Ground state of 28 particles with the Coulomb repulsion 1/r in a 3D harmonic trap

28 identical classical particles move in 3 dimensions, each with the energy U = ρ²/2 at distance ρ from the centre. Each of the 378 pairs adds v = 1/r, with r the straight-line distance. Enclose the lowest energy E₀ over all configurations.

Bounds are rounded outwards (lower ones down, upper ones up). Gaps come from the printed bounds.

The tangent in r² at r = 3.04 gives v ≥ 0.49342 − 0.017798r² (rounded outwards). As Σ_pairs r² ≤ 28 Σρ², each particle is left with U − 0.498344ρ² ≥ 0, and E₀ ≥ 186.5.

The best of 600 numerical descents (point group Cs), with its particles grouped by ρ, and with distances and energies from the unrounded positions:
particles | ρ | nearest r | ΣU | Σv within
3 | 0.868 | 1.5 to 1.51 | 1.130 | 1.996
25 | 2.27 to 2.41 | 1.54 to 1.74 | 68.122 | 104.472
Pairs between rows add 32.035. The total, verified and rounded up, gives E₀ ≤ 207.76.

Let K(x, x′) = Σ_m K_m(ρ, ρ′) P_m(cos γ), with Legendre polynomials of the angle γ at the centre. If each K_m is a positive semidefinite form in a few functions of ρ, then Σ_ij K, with i = j included, is a sum of squares. Subtracting it and sharing the one-body terms among the pairs gives E₀ ≥ 378 min [v − 2K(x, x′) + W(x) + W(x′)] with W = [U − K(x, x)]/27. With functions adapted to the trial configuration above, a semidefinite program picks K at sampled positions, and the minimum is then bounded rigorously on small cells, and far out by the growth of U. Its dual, the relaxed optimum, is a pair distribution that no configuration need have. The table gives its (uncertified) particle count and mean ρ in zones cut midway between the rows above. Gaps are relative to 28a|v′(a)| = 17.2, with a = 1.63 the median nearest distance.
functions for m = 0, 1, … | relaxed optimum | lower bound | gap | seconds
3 1 1 1 | 1.76 at 1.05, 26.24 at 2.08 | 198.86 | 52% | 4.4
4 2 2 1 1 1 | 0.49 at 0.27, 27.51 at 2.17 | 205.28 | 14% | 4.7
5 3 3 2 2 1 1 1 | 2.37 at 0.79, 25.63 at 2.29 | 207.33 | 2.5% | 5.9
6 4 4 3 3 2 2 2 1 1 | 3.04 at 0.88, 24.96 at 2.33 | 207.62 | 0.81% | 8.5
7 5 5 4 4 3 3 2 2 2 1 1 1 | 3.08 at 0.89, 24.92 at 2.34 | 207.65 | 0.64% | 6.4

A harmonic costs nothing on a thin shell where its own sum vanishes. On the trial's largest row, the unrounded angles give Σ_ij P_m(cos γ) = 1×10⁻⁵, 0.1, 0.12, 0.06, 0.52, 0.63, 1.48, 35.04, 119.99, 26.57, 10.19, 4.44 for m = 1 to 12. Of the best kernel's gap of 0.11 (with shares from unrounded values), 25% is the trial's Σ_ij K, led by m = 5 (8%), m = 6 (5%), m = 7 (3%) and m = 11 (3%). Passing from sampled positions to whole cells loses 12%, and the rest is pairs above the minimum.

The number n of particles with ρ < 1.5625 is 3 in the trial and 3.08 in the best kernel's relaxed optimum. Once n is fixed, pairs with two, one or no particles there can have separate minima. For n = 3 a new kernel gives 3 × 0.54921 + 75 × 0.54914 + 300 × 0.5494 ≥ 207.65. One more kernel is made for n = 0 to 2 together and one for n = 4 to 28 together (19 s in all), and each n takes the best bound from any kernel, the earlier ones included:
n | E, at least
0 | 207.81
1 | 207.78
2 | 207.70
3 | 207.65
4 | 207.67
5 | 207.72
6 to 28 | 207.78
Bounds above 207.76 rule out all but n = 2 to 5 for a ground state. In all, 207.65 ≤ E₀ ≤ 207.76, a gap of 0.64% against the tangent's 124%.